Ground-state bootstrap of coupled anharmonic modes

On the whole of ℝ², with ħ = 1, H = ½(p_x² + p_y²) + V and
  V = 0.25x⁴ + 2y² + y⁴ + 0.5xy³.
Bound the ground energy E₀ on both sides.

Bounds, including derived ones, are rounded outwards (lower ones down, upper ones up). Widths, growth factors and percentages come from the printed numbers, and keep two significant digits.

The ground state is invariant under (x, y) → (−x, −y). The partial derivatives of V are
  V_x = x³ + 0.5y³
  V_y = 1.5xy² + 4y³ + 4y
Stationarity, ⟨[H, O]⟩ = 0, gives
  O = xp_x: ⟨p_x²⟩ = ⟨x⁴⟩ + 0.5⟨xy³⟩
  O = yp_y: ⟨p_y²⟩ = 1.5⟨xy³⟩ + 4⟨y⁴⟩ + 4⟨y²⟩
  O = xp_y − yp_x: −⟨x³y⟩ + 1.5⟨x²y²⟩ + 4⟨xy³⟩ − 0.5⟨y⁴⟩ + 4⟨xy⟩ = 0
So E₀ = ⟨ε⟩, with ε = 0.75x⁴ + 1.5xy³ + 3y⁴ + 4y².

Every state has ⟨O†O⟩ ≥ 0, and the ground state also has ⟨O†[H, O]⟩ ≥ 0, as O cannot lower its energy. For O = ∂_x + W, with a polynomial W, these are ⟨P⟩ ≥ 0 and ⟨N⟩ ≥ 0, where
  P = xV_x + W² − W_x, N = ½V_xx − 2WV_x + 0.5|∇W|², and likewise in the other variables.

From below:
  O = ∂_x + 0.8x: P₁ = x⁴ + 0.5xy³ + 0.64x² − 0.8
  O = ∂_y + 2.2y: P₂ = 1.5xy³ + 4y⁴ + 8.84y² − 2.2
  ε − 0.5P₁ − 0.5P₂ = 0.25x⁴ + 0.5xy³ + y⁴ − 0.32x² − 0.42y² + 1.5
This equals 1.275 + vᵀGv, where the positive pivots of G's Gaussian elimination show that it is a sum of squares:
  v = (y², xy, x², 1), G = [1, 0.25, −0.1, −0.21; 0.25, 0.2, 0, 0; −0.1, 0, 0.25, −0.16; −0.21, 0, −0.16, 0.225], pivots ≈ 1.0, 0.14, 0.24, 0.0067
Hence E₀ ≥ 1.275.

From above:
  O = ∂_x + 1.7x: N₃ = −3.4x⁴ − 1.7xy³ + 1.5x² + 1.445
  O = ∂_y + 2.7y: N₄ = −8.1xy³ − 21.6y⁴ + 1.5xy − 15.6y² + 5.645
  −ε − 0.3N₃ − 0.2N₄ = 0.27x⁴ + 0.63xy³ + 1.32y⁴ − 0.45x² − 0.3xy − 0.88y² − 1.5625
This equals −1.97 + vᵀGv:
  v = (y², xy, x², 1), G = [1.32, 0.315, −0.07, −0.44; 0.315, 0.14, 0, −0.15; −0.07, 0, 0.27, −0.225; −0.44, −0.15, −0.225, 0.4075], pivots ≈ 1.3, 0.065, 0.26, 0.016
Hence E₀ ≤ 1.97.

Give weight 1 to x and y and weight 2 to each momentum. Both conditions, for all O up to a total weight, and stationarity, for products of two such O, form a semidefinite program in the moments. Its least and greatest ⟨H⟩ bound E₀, and its duals are checked exactly. The width between the bounds is relative to the zero-point energy, E₀ − min V ≈ 1.56.

constraints | free moments | lower | upper | width | seconds
⟨V⟩ with position moments only | 8 | −0.0001 | none | — | 0.02
weight 2, without ⟨O†[H, O]⟩ ≥ 0 | 7 | 1.34 | none | — | 0.02
weight 2 (8 operators) | 7 | 1.34 | 1.91 | 0.37 | 0.04
weight 3 (16 operators) | 15 | 1.5586 | 1.580 | 0.014 | 0.06
weight 4 (30 operators) | 24 | 1.5601862 | 1.56049 | 1.9×10⁻⁴ | 0.2
weight 5 (50 operators) | 39 | 1.56019282 | 1.56019324 | 2.7×10⁻⁷ | 0.5

Trial states give E₀ ≤ 1.5628 (Hartree product) and E₀ ≤ 1.56019284 (44 oscillator states a variable). The bootstrap's upper bound passes the first at weight 4.

With constraints left out at weight 4, each bound's distance from the opposite end of the best interval, [1.56019282, 1.56019284], grows by the factor in brackets:

restriction | lower | upper
momenta appear in no product | 1.5558 (×660) | 1.90 (×1100)
no product of two momenta | 1.560137 (×8.4) | 1.56050 (×1.0)
no O above weight 2 mixes variables | 1.55960 (×89) | 1.5629 (×9.1)
⟨O†[H, O]⟩ ≥ 0 only to weight 3, stationarity kept | 1.5586 (×240) | 1.580 (×67)
no O of weight 4 acts on y | 1.55989 (×46) | 1.5671 (×23)

The same constraints bound other means. The further columns are uncertified.

mean of | certified at weight 4 | a loose optimum at weight 2, without ⟨O†[H, O]⟩ ≥ 0 | Hartree product state
x² | [0.4567, 0.4582] | 0.6405 | 0.46
y² | [0.20099, 0.20105] | 0.23 | 0.20
xy | [−0.01459, −0.01450] | −0.011 | 0 within 10⁻⁴
x⁴ | [0.56536, 0.56573] | 0.4104 | 0.56
p_x² | [0.56027, 0.56064] | 0.39 | 0.56

The loose optimum has ⟨x⁴⟩/⟨x²⟩² = 1.00, as if |x| took a single value, while the true ratio is in [2.692, 2.713]. O = x − 0.05y − 0.05x³ has zero mean, ⟨O[H, O]⟩ ≤ 0.4391 and ⟨O²⟩ ≥ 0.4047, so E₁ − E₀ ≤ 1.086 (diagonalization gives 1.080). A Gaussian with variances 0.44 and 0.2 gives E₀ ≤ 1.5743, above the best upper bound by 0.90% of the zero-point energy.